Casimir inequalities for a spin-½ Heisenberg strip with four sites, two triangles and one pendant spin per cell

Each cell n ∈ ℤ has spins aₙ, bₙ, cₙ and dₙ of length ½ (ħ = 1), and

H = Σₙ [−3 (aₙ·bₙ + bₙ·cₙ + dₙ·dₙ₊₁) + 2 (aₙ·dₙ + dₙ·aₙ₊₁ + aₙ·aₙ₊₁)].

Bound the ground-state energy per cell, e, in exact rationals by adding angular momenta.

Bounds and percentage ranges are rounded outwards (lower ends down, upper ends up), but a fraction's decimal after ≈ is rounded to the nearest. The gap and percentages come from the printed bounds.

Averaged over n, let x = ⟨aₙ·bₙ⟩, y = ⟨aₙ·dₙ + dₙ·aₙ₊₁⟩/2, z = ⟨aₙ·aₙ₊₁⟩, u = ⟨bₙ·cₙ⟩ and v = ⟨dₙ·dₙ₊₁⟩, so that e = −3x + 4y + 2z − 3u − 3v. A block here is two groups of spins, with one coupling inside each and one between them. The pairs in a group of total length A add up to [A(A + 1) − Σs(s + 1)]/2, and groups of lengths A ≥ B have a scalar product in [−B(A + 1), AB]. A block's lowest level, averaged over its images under the lattice's symmetries, is a linear inequality on the means, and a linear program combines these.

Single bonds give x ≤ 1/4, y ≥ −3/4, z ≥ −3/4, u ≤ 1/4 and v ≤ 1/4, so e ≥ −3/4 − 3 − 3/2 − 3/4 − 3/4 = −27/4 = −6.75.

Blocks of three spins:
- (a₁ + d₁ + a₂)² ≥ 3/4 (spin ½ or more) puts its three pairs' sum at or above (3/4 − 3×3/4)/2, so 2y + z ≥ −3/4 (the last optimum had −9/4).
Then e = −3x + 2(2y + z) − 3u − 3v ≥ −3/4 − 3/2 − 3/4 − 3/4 = −15/4 = −3.75. An optimal point is x = 1/4, y = −1/8, z = −1/2, u = 1/4, v = 1/4. Such blocks of four, five or six gain nothing in x, y, z, u and v alone.

All two-group blocks of up to six among nine consecutive spins (ordered a₁, b₁, c₁, d₁, a₂, …), with 23 unknowns, stay at −15/4.

From above, take products of blocks in which two groups at full length are coupled to their least total spin. The projection theorem gives the moments, and a bond between blocks has their product. Periods of 1 and 2 cells were searched.
- Single spins, repeated every cell: point a₁, b₁, c₁ up and d₁ down. Then x = 1/4, y = −1/4, z = 1/4, u = 1/4 and v = 1/4, so e ≤ −11/4 = −2.75.
- Pairs: nothing lower was found.
- Up to five spins, repeated every two cells: couple d₁ + d₂ (spin 1) with a₂ to total spin ½, pointing down, so that, for example, ⟨d₁·a₂⟩ = −1/2, ⟨dᶻ₁⟩ = −1/3 and ⟨aᶻ₂⟩ = 1/6; point a₁, b₁, c₁, b₂, c₂ up. Then x = (1/4 + 1/12)/2 = 1/6, y = (−2×1/2 − 2×1/6)/4 = −1/3, z = 1/12, u = 1/4 and v = (1/4 + 1/9)/2 = 13/72, so e ≤ −71/24 ≈ −2.9583.

Numerically, locally translation-invariant density matrices on 11 spins certify e ≥ −3.453 (0.9 s for the best cluster tried), and a matrix-product state of bond dimension 32 certifies e ≤ −3.371 (2 s). The gap between the rational bounds −15/4 and −71/24 is 0.792, about 23% of |e| ≈ 3.371. By the numerical bounds, the rational lower bound's own error is 37 to 48% of that gap.

The matrix-product state has x = 0.2325, y = −0.2504, z = −0.1225, u = 0.2481 and v = 0.2276 (uncertified). Its excess over −15/4 is the sum of each inequality's slack times its multiplier:

inequality | slack | multiplier | product
x ≤ 1/4 | 0.0175 | 3 | 0.0525
2y + z ≥ −3/4 | 0.1267 | 2 | 0.2534
u ≤ 1/4 | 0.0019 | 3 | 0.0057
v ≤ 1/4 | 0.0224 | 3 | 0.0672

These products, from the rounded means, add up to 0.3788.